Is there a gap in a qubit chain with the moves 001 ↔ 010 and 011 ↔ 110?

Each site of an infinite chain has the states |0⟩, |1⟩, and H = Σhᵢ, where hᵢ acts on 3 consecutive sites as P₁ + P₂ + (1/2)P₃, with orthogonal projectors on
P₁: |001⟩ − 3|010⟩
P₂: 2|011⟩ − |110⟩
P₃: the span of |101⟩, |111⟩
Bound Δ, the infimum of the positive spectrum over all finite defects and domain walls between zero-energy states.

All bounds are rounded outwards (lower ones down, upper ones up). The percentage width comes from the printed bounds, as does the percentage after “at least”, which is rounded down.

The moves conserve the count N(1). Up to period 3, the repeating pattern on which no term acts is 0.

Upper bounds. H maps a finite defect in such patterns only to other shapes and positions of it, and any positive level among these is at least Δ (z is the Bloch phase per step, tried at ±1). A search of hundreds of defects for low levels gave these examples:
- …000 1 000… only hops, in steps of 1. On it 10H = 10 − 3z − 3z⁻¹. At z = 1 this is 2/5.
- …000 11 000… reaches more than 1000 shapes. Keeping 3, 10, 40, 200, 1000 of them, always adding the narrowest neighbour (widths up to 4, 11, 41, 201, 1001), and minimizing ⟨H²⟩/⟨H⟩, which ignores zero modes, gives Δ ≤ 0.2571, 0.25285, 0.25285, 0.25285, 0.25285, the last at z = 1.

On 4 sites, h₁+h₂ splits the strings on which it acts into connected classes:
0001 0010 0100: [[1,−3,0], [−3,10,−3], [0,−3,9]]/10, eigenvalues 0, 7/10, 13/10
0011 0101 0110 1100: [[9,−3,−4,0], [−3,14,0,0], [−4,0,10,−4], [0,0,−4,2]]/10, characteristic polynomial 500x⁴ − 1750x³ + 1905x² − 620x + 1, eigenvalues 0.00162, 0.592, 1.28, 1.62
0111 1101 (and 1 more with this spectrum): [[13,−4], [−4,7]]/10, eigenvalues 1/2, 3/2
1001 1010: [[1,−3], [−3,14]]/10, characteristic polynomial 20x² − 30x + 1, eigenvalues (15 − √205)/20, (15 + √205)/20
1111: 1

On 5 sites, h₁+h₂+h₃ has these lowest classes:
00001 00010 00100 01000: [[1,−3,0,0], [−3,10,−3,0], [0,−3,10,−3], [0,0,−3,9]]/10, characteristic polynomial x(x − 1)(50x² − 100x + 41), eigenvalues 0, (10 − 3√2)/10, 1, (10 + 3√2)/10
00011 00101 00110 01001 01010 01100 11000: [[9,−3,−4,0,0,0,0], [−3,15,0,−3,0,0,0], [−4,0,11,0,−3,−4,0], [0,−3,0,10,−3,0,0], [0,0,−3,−3,23,0,0], [0,0,−4,0,0,10,−4], [0,0,0,0,0,−4,2]]/10, eigenvalues 0.00283, 0.442, 0.828, 1.00, …
00111 01011 01101 01110 11001 11010: [[14,−3,−4,0,0,0], [−3,22,0,−4,0,0], [−4,0,15,0,−4,0], [0,−4,0,15,0,−4], [0,0,−4,0,3,−3], [0,0,0,−4,−3,16]]/10, characteristic polynomial (10x − 11)(10x − 19)(2000x⁴ − 11000x³ + 19480x² − 11610x + 1033), eigenvalues 0.107, 1.04, 11/10, 1.85, …
10001 10010 10100: [[1,−3,0], [−3,10,−3], [0,−3,14]]/10, characteristic polynomial 200x³ − 500x² + 292x − 1, eigenvalues 0.00344, 0.921, 1.58
10011 10101 10110 11100: [[9,−3,−4,0], [−3,19,0,0], [−4,0,15,−4], [0,0,−4,7]]/10, characteristic polynomial 1000x⁴ − 5000x³ + 8510x² − 5640x + 1229, eigenvalues 0.449, 0.768, 1.76, 2.02

A short certificate, checked exactly, is M = 0.01{h₁,h₂} + 0.42{h₂,h₃} + 0.45{h₃,h₄} + 0.12{h₄,h₅} + 0.1{h₁,h₃} + 0.8{h₂,h₄} + 0.1{h₃,h₅} + 0.3{h₁,h₄} + 0.7{h₂,h₅} + {h₁,h₅} + ΣᵢΣ_P aᵢ(P) g(P) Pᵢ ≥ 0, where h = Σg(P) P:
projector | g | a₁, a₂, a₃, a₄, a₅ | g − Σa
P₁ | 1 | 0.23, 0.12, 0.3, 0.15, 0.04 | 0.16
P₂ | 1 | 0.01, 0.24, 0.35, 0.2, 0.04 | 0.16
P₃ | 1/2 | 0.02, 0.1, −0.15, 0.2, 0.17 | 0.16
The anticommutators have total weight 1 at each distance up to 4, as in H², and farther terms commute and have products ≥ 0. So the translates of M add up to at most H² − 0.16H, and Δ ≥ 0.16.

Lower bounds. Let εₘ be the least nonzero level of m consecutive terms with open ends. Terms more than 2 apart commute, so their products are ≥ 0, and ‖h‖ ≤ 1. Squaring the block and adding its translates, as Knabe did, then gives Δ ≥ (mεₘ − 2²)/(m − 2), which no length below makes positive. More flexibly, a semidefinite program makes Σᵢⱼhᵢhⱼ/(m − |i − j|) − γΣhᵢ/m + Y⊗1 − 1⊗Y ≥ 0 on the block, where Y acts on the excited states of m − 1 terms, within each class of strings that they connect. Over all translates Y cancels and only distant products are missing, so H² ≥ γH and Δ ≥ γ.
m | largest matrix | εₘ ≥ | in the class of | unknowns in Y | γ | seconds
3 | 7 | 0.00283 | 00011 | 23 | 0.242 | 0.07
4 | 13 | 0.000376 | 100001 | 81 | 0.2488 | 0.1
5 | 24 | 0.00004 | 1000001 | 284 | 0.2515 | 0.2
6 | 46 | 0.000004 | 10000001 | 1016 | 0.25249 | 0.7
7 | 86 | 0.0000005 | 100000001 | – | not run | 0.04
8 | 166 | 0.00000005 | 1000000001 | – | not run | 0.1
9 | 314 | 0.000000006 | 10000000001 | – | not run | 0.3

What mattered at m = 6. Each version of that inequality is limited by a worst block state (uncertified), whose products at distance 0, 1, … add up to about the best γ, in units of its energy. With Y = 0 it has 43, 26, 23, 6, 2, <1% of its energy on successive terms, whereas Y forces equal shares.
version | % of its energy in the leading parts of h | products by distance | γ
Y = 0 | P₁: 80, P₃: 15, P₂: 5 | 0.924, −0.327, −0.966, 0.003, 0.0002, ≈0 | none
no products beyond distance 2 | P₂: 76, P₁: 19, P₃: 5 | 0.974, −0.491, −0.233 | 0.2499
full | P₂: 77, P₁: 18, P₃: 5 | 0.976, −0.488, −0.236, 0.0004, 0.0001, 0.0001 | 0.25249

So 0.25249 ≤ Δ ≤ 0.25285, a width of 0.14% of the upper bound. The level ε₉ ≤ 0.000000007, with 62, 34, 4, <1, ≈0, ≈0, ≈0, ≈0, ≈0% of its energy on successive terms, lies at least 99% below Δ: the ends put it inside the bulk gap.